Ground-state bootstrap of an anharmonic well in a magnetic field

A spinless particle of unit mass and charge moves in ℝ³, with ħ = 1, in a uniform field B = 1 along z. H = ½(p − A)² + V, with A = ½B(−y, x, 0) and
  V = −0.5(x² + y² + z²) + (x² + y² + z²)² + x² + 0.5xyz.
Bound the ground energy E₀ on both sides.

Bounds, including those on V and trial energies, are rounded outwards (lower ones down, upper ones up). Widths, growth factors and percentages come from the printed numbers, and keep two significant digits.

Expanded,
  H = 0.5p_x² + 0.5p_y² + 0.5p_z² − 0.5xp_y + 0.5yp_x + x⁴ + 2x²y² + 2x²z² + y⁴ + 2y²z² + z⁴ + 0.5xyz + 0.625x² − 0.375y² − 0.5z².
Means are averaged over the symmetries (x, y) → (−x, −y); (y, z) → (−y, −z) with complex conjugation. The equations of motion are
  i[H, x] = p_x + 0.5y
  i[H, y] = p_y − 0.5x
  i[H, z] = p_z
  i[H, p_x] = 0.5p_y − 4x³ − 4xy² − 4xz² − 0.5yz − 1.25x
  i[H, p_y] = −0.5p_x − 4x²y − 4y³ − 4yz² − 0.5xz + 0.75y
  i[H, p_z] = −4x²z − 4y²z − 4z³ − 0.5xy + z
and stationarity gives
  O = xy: ⟨xp_y⟩ + ⟨yp_x⟩ − 0.5⟨x²⟩ + 0.5⟨y²⟩ = 0
  O = xp_x: ⟨p_x²⟩ + 0.5⟨xp_y⟩ + 0.5⟨yp_x⟩ − 4⟨x⁴⟩ − 4⟨x²y²⟩ − 4⟨x²z²⟩ − 0.5⟨xyz⟩ − 1.25⟨x²⟩ = 0
  O = yp_y: ⟨p_y²⟩ − 0.5⟨xp_y⟩ − 0.5⟨yp_x⟩ − 4⟨x²y²⟩ − 4⟨y⁴⟩ − 4⟨y²z²⟩ − 0.5⟨xyz⟩ + 0.75⟨y²⟩ = 0
  O = zp_z: ⟨p_z²⟩ − 4⟨x²z²⟩ − 4⟨y²z²⟩ − 4⟨z⁴⟩ − 0.5⟨xyz⟩ + ⟨z²⟩ = 0
No operator lowers the ground energy, so ⟨O†[H, O]⟩ ≥ 0:
  O = x − iy: −⟨xp_y⟩ + ⟨yp_x⟩ + 0.5⟨x²⟩ + 0.5⟨y²⟩ + 1 ≥ 0
  O = p_x + ip_y: −0.5⟨p_x²⟩ − 0.5⟨p_y²⟩ + 4⟨x³p_y⟩ − 4⟨x²yp_x⟩ + 4⟨xy²p_y⟩ + 4⟨xz²p_y⟩ − 4⟨y³p_x⟩ − 4⟨yz²p_x⟩ − 0.5⟨xzp_x⟩ + 0.5⟨yzp_y⟩ + 1.25⟨xp_y⟩ + 0.75⟨yp_x⟩ + 8⟨x²⟩ + 8⟨y²⟩ + 4⟨z²⟩ + 0.25 ≥ 0
  O = p_x − ip_y: 0.5⟨p_x²⟩ + 0.5⟨p_y²⟩ − 4⟨x³p_y⟩ + 4⟨x²yp_x⟩ − 4⟨xy²p_y⟩ − 4⟨xz²p_y⟩ + 4⟨y³p_x⟩ + 4⟨yz²p_x⟩ + 0.5⟨xzp_x⟩ − 0.5⟨yzp_y⟩ − 1.25⟨xp_y⟩ − 0.75⟨yp_x⟩ + 8⟨x²⟩ + 8⟨y²⟩ + 4⟨z²⟩ + 0.25 ≥ 0
  O = p_x − ix: −⟨p_x²⟩ + 0.5⟨xp_y⟩ − 0.5⟨yp_x⟩ − 4⟨x⁴⟩ − 4⟨x²y²⟩ − 4⟨x²z²⟩ − 0.5⟨xyz⟩ + 4.75⟨x²⟩ + 2⟨y²⟩ + 2⟨z²⟩ + 1.125 ≥ 0
  O = p_z − iz: −⟨p_z²⟩ − 4⟨x²z²⟩ − 4⟨y²z²⟩ − 4⟨z⁴⟩ − 0.5⟨xyz⟩ + 2⟨x²⟩ + 2⟨y²⟩ + 7⟨z²⟩ ≥ 0
Products of x and p are Weyl-ordered.

The lowest Landau level and V ≥ −0.064, which a sum of squares proves, give E₀ ≥ 0.436. With mixed moments, H equals 1.9 + Σ v†Gv, where the positive pivots of G's Gaussian elimination show that it is a sum of squares:
  v = (y² + z², x², 1), G = [1, 0.9813, −0.858; 0.9813, 1, −0.8505; −0.858, −0.8505, 0.7711], pivots ≈ 1.0, 0.037, 0.033
    v†Gv = x⁴ + 1.9626x²y² + 1.9626x²z² + y⁴ + 2y²z² + z⁴ − 1.701x² − 1.716y² − 1.716z² + 0.7711
  v = (p_z, ixy, iz), G = [0.5, −0.08001, −0.7784; −0.08001, 0.0374, 0.125; −0.7784, 0.125, 1.216], pivots ≈ 0.50, 0.025, 0.0042
    v†Gv = 0.5p_z² + 0.0374x²y² + 0.25xyz + 1.216z² − 0.7784
  v = (p_y, ip_x, ixz, iy, x), G = [0.5, −0.1319, −0.07717, −0.8167, −0.25; −0.1319, 0.5, 0, 0.25, 1.076; −0.07717, 0, 0.0374, 0.125, −0.00562; −0.8167, 0.25, 0.125, 1.341, 0.4835; −0.25, 1.076, −0.00562, 0.4835, 2.326], pivots ≈ 0.50, 0.47, 0.025, 0.0044, 0.0080
    v†Gv = 0.5p_x² + 0.5p_y² − 0.5xp_y + 0.5yp_x + 0.0374x²z² + 0.25xyz + 2.326x² + 1.341y² − 1.8927
So E₀ ≥ 1.9.

By themselves, squares O†O with O above weight 2 add nothing, since their leading terms can't cancel. They count in the rows that impose both ⟨O†O⟩ ≥ 0 and ⟨O†[H, O]⟩ ≥ 0. The weights are 1 for x, y and z and 2 for each momentum. The table has the least and greatest ⟨H⟩ that the constraints allow, for all O up to a weight, from exactly checked semidefinite duals. The width between them is relative to E₀ − min V ≈ 2.38.

constraints | free moments | lower | upper | width | seconds
squares only | 21 | 1.94 | none | — | 0.03
both, weight 2 | 17 | 1.94 | 2.84 | 0.38 | 0.07
both, weight 3 | 50 | 2.3114 | 2.371 | 0.025 | 0.3
both, weight 4 | 113 | 2.314738 | 2.31501 | 1.1×10⁻⁴ | 3
both, weight 5 | 233 | 2.31474995 | 2.31475014 | 8.0×10⁻⁸ | 38

A trial state with 24 oscillator states a mode gives E₀ ≤ 2.31474997. With constraints left out at weight 4, each bound's distance from the opposite end of the best interval, [2.31474995, 2.31474997], grows by the factor in brackets:

restriction | lower | upper
momenta appear in no product | 2.300 (×1200) | 2.83 (×2000)
no product of two momenta | 2.31461 (×12) | 2.31523 (×1.8)
no O above weight 2 mixes variables | 2.279 (×3000) | 2.45 (×520)
⟨O†[H, O]⟩ ≥ 0 only to weight 3, stationarity kept | 2.3114 (×280) | 2.371 (×220)
⟨O†O⟩ only to weight 3 | 2.3135 (×100) | 2.3234 (×33)

With ⟨H⟩ at most the trial state's energy, the constraints bound other means, beside uncertified values.

mean of | certified at weight 4 | an optimum with squares only
L = xp_y − yp_x | [0.002432, 0.002446] | 0.0062
x² + y² | [0.46932, 0.46939] | 0.54
x² − y² | [−0.04721, −0.04714] | −0.080
(x² + y²)² | [0.41415, 0.41422] | 0.29

The trial states (x + iy)ᵐ exp(−(x² + y²)/4v − z²/1) have energies
  m = 0: 0.25/v + 0.5625 + 1.25v + 8v² ≤ 2.361 at v = 0.23
  m = 1: 0.5/v + 0.0625 + 2.5v + 24v² ≤ 4.023 at v = 0.2
At B = 0, weight 4 and a trial state put the ground energy in [2.256059, 2.256072], so the diamagnetic shift is in [0.0586779, 0.0586910]. Keeping the zero-field state adds B²⟨x² + y²⟩/8 ≈ 0.05992, which is 2.1% above the shift's upper bound. In other fields, at weight 4:

B | E₀ | ⟨xp_y − yp_x⟩
0.5 | [2.27084, 2.27121] | [0.0011, 0.0013]
1.5 | [2.38638, 2.38658] | [0.0036, 0.0038]
2 | [2.48370, 2.48385] | [0.0049, 0.0050]